Moment hierarchy for the spin-1/2 Heisenberg model on a partly diamond-decorated Union Jack lattice, J = (0.4, 1, 0.5)

Spins 1/2 sit on the infinite Union Jack lattice with each bond of one kind replaced by a bonded pair of sites, each joined to both its ends. Its 2D cell has six sites (A, B, C1 to C4), and C1(0,−1) is C1 shifted by (0,−1) cells. Each cell's 14 bonds form three symmetry classes:
class 1, J₁ = 0.4: A–C1, A–C1(0,−1), A–C2, A–C2(1,0), A–C3, A–C3(1,0), A–C4, A–C4(0,−1) (making a connected net)
class 2, J₂ = 1: C1–C4, C2–C3 (making dimers)
class 3, J₃ = 0.5: A–B, A–B(1,0), A–B(0,1), A–B(1,1) (original bonds, making a connected net)
H = Σ J Sᵢ·Sⱼ counts each bond once, with ħ = 1. Bound the ground-state energy per site, e.

Bounds and proved ranges are rounded outwards (lower ends down, upper ends up), and a tiny safety margin can shift even round values. Gaps and percentages come from the printed numbers.

Let c₁, c₂, c₃ be the means of ⟨S·S⟩ over each class. Then e = (8/15)c₁ + (1/3)c₂ + (1/3)c₃. Adding angular momenta shows c₂ ≥ −3/4 on a bond, 4c₃ ≥ −3/2 on a four-arm star (A, B, B(1,0), B(0,1), B(1,1)) and 2c₁ + c₂ ≥ −3/4 on a triangle (A, C1, C4). Multiplying by 1/15, 1/12 and 4/15 and summing gives e ≥ −0.3750.

Any state bounds e from above. These repeat a unit along the given cell vectors, perhaps with commuting or disjoint gates on top, so that interval arithmetic can evaluate them on the infinite lattice.
optimized unit | repeated by | e ≤
six unentangled spins | (1,0) (0,1) | −0.1933
six spins with 14 commuting gates exp(−iθSᶻSᶻ), one a bond, in local axes | (1,0) (0,1) | −0.3565
one 16-site and one 2-site cluster | (1,1) (1,−2) | −0.3495
one 12-site cluster joined by one 4-site gate | (1,1) (1,−1) | −0.3598

The matrix ⟨P†Q⟩ over any list of operators is positive semidefinite in every state. A ground state averaged over symmetries keeps its energy, so entries can be equated under translations and 16 point operations, and many vanish or coincide by spin symmetries and time reversal. Optimizing over the remaining entries, or moments, is a semidefinite program, whose dual certificate is verified in interval arithmetic. Lists are centred on A, B and C1, with 1 included, and reach is the sum of an operator's sites' distances from the centre, in bonds. For example, with A, C1, B as sites 0 to 2, the matrix's real part, summed over components, includes
P \ Q | S₀ | S₁ | S₂ | iS₀×S₁ | iS₀×S₂
S₀ | 3/4 | c₁ | c₃ | −c₁ | −c₃
S₁ | c₁ | 3/4 | ⟨S₁·S₂⟩ | c₁ | 0
S₂ | c₃ | ⟨S₁·S₂⟩ | 3/4 | 0 | c₃
iS₀×S₁ | −c₁ | c₁ | 0 | 3/8 − (1/2)c₁ | (1/2)⟨S₁·S₂⟩
iS₀×S₂ | −c₃ | 0 | c₃ | (1/2)⟨S₁·S₂⟩ | 3/8 − (1/2)c₃

rung | operators added (how many at each centre) | moments | e ≥ | relative gap to −0.3598 | uncertified c₁, c₂, c₃ | seconds
1 | Sᵢ to reach 1 (13+5+4) | 13 | −0.5801 | 61% | −0.30, −0.51, −0.75 | <0.1
2 | Sᵢ to reach 4 (89+121+94) | 133 | −0.5801 | 61% | −0.30, −0.51, −0.75 | 0.2
3 | Sᵢ·Sⱼ on bonds to reach 4 (36+60+31) | 227 | −0.4167 | 16% | 0.00, −0.75, −0.50 | 0.3
4 | Sᵢ×Sⱼ on bonds to reach 4 (36+60+31) | 400 | −0.3690 | 2.6% | 0.00, −0.75, −0.36 | 0.6
5 | rank-2 SᵢSⱼ on bonds to reach 4 (36+60+31) | 400 | −0.3690 | 2.6% | 0.00, −0.75, −0.36 | 0.7
6 | products of spins two steps apart to reach 3 (210+114+111) | 1234 | −0.3672 | 2.1% | 0.00, −0.75, −0.35 | 2
7 | Sᵢ to reach 6 (205+253+214); Sᵢ·Sⱼ on bonds to reach 8 (184+232+175); Sᵢ×Sⱼ on bonds to reach 7 (184+204+151); rank-2 SᵢSⱼ on bonds to reach 7 (184+204+151) | 4497 | −0.3664 | 1.8% | 0.00, −0.75, −0.35 | 62
Rank 2 is the symmetric traceless part of the tensor product, and pairs two steps apart get all three products. Three-spin products live on connected triples, as Sᵢ(Sⱼ·Sₖ) and Sᵢ·(Sⱼ×Sₖ). The levels of a four-arm star require 4c₃ ≥ −1.5, but rungs 1, 2 and 3 have −3.00, −3.00 and −2.00. Rung 4 has −1.44.

Starting from rung 6's −0.3672, each group of operators is either dropped or extended by one shell, and the extensions' gains were used to choose rung 7:
operators | e ≥ if dropped | next reach (how many) | moments | e ≥ if extended
Sᵢ | −0.3707 | 5 (181+141+112) | 1300 | −0.3669
Sᵢ·Sⱼ on bonds | −0.3672 | 5 (112+96+59) | 1633 | −0.3672
Sᵢ×Sⱼ on bonds | −0.3691 | 5 (112+96+59) | 2015 | −0.3669
rank-2 SᵢSⱼ on bonds | −0.3672 | 5 (112+96+59) | 2414 | −0.3672
products of spins two steps apart | −0.3690 | not run | – | –
three-spin products | absent | 2 (264+24+12) | 2029 | −0.3672
Dropping Sᵢ costs most, 0.0035 or 47% of that rung's gap. Adding Sᵢ·Sⱼ on bonds gained 0.1634 at first, but none of that is lost by dropping them now.

Rung 7 raises the −0.3750 worked out above to −0.3664, with a separate certificate that isn't printed. So −0.3664 ≤ e ≤ −0.3598, which is 0.1665 to 0.1731 below the unentangled state's −0.1933. Minimizing and maximizing a mean under rung 6 and e ≤ −0.3598 bounds it too.
symmetry-averaged mean | rung 7, uncertified | best trial state | proved range
c₁ | 0.000 | 0.000 | −0.024 to 0.004
c₂ | −0.750 | −0.750 | ≤ −0.697
c₃ | −0.349 | −0.330 | −0.352 to −0.329
S·S on A–A(1,0) (2 steps) | 0.205 | not run | 0.105 to 0.244
S·S on A–A(1,1) (2 steps) | 0.178 | not run | 0.041 to 0.241
S·S on A–C1(1,0) (3 steps) | 0.000 | not run | −0.023 to 0.014
S·S on A–C1(0,1) (3 steps) | 0.000 | not run | not run
S·S on A–A(2,0) (4 steps) | 0.171 | not run | not run

At other values of the spin S, rung 6 and a state with commuting gates, its repeating unit and angles chosen afresh for each row, give these bounds, beside the rung's uncertified means, all divided by S²:
S | e/S² ≥ | e/S² ≤ | relative gap | c₁ | c₂ | c₃ | S·S on A–A(1,0)
1 | −1.0814 | −0.9732 | 11% | −0.18 | −1.80 | −1.15 | 0.89
3/2 | −0.9686 | −0.8978 | 7.9% | −0.26 | −1.40 | −1.09 | 0.93
2 | −0.9159 | −0.8641 | 6.0% | −0.30 | −1.21 | −1.06 | 0.94
5/2 | −0.8856 | −0.8448 | 4.8% | −0.32 | −1.10 | −1.05 | 0.96
3 | −0.8659 | −0.8323 | 4.0% | −0.33 | −1.02 | −1.04 | 0.96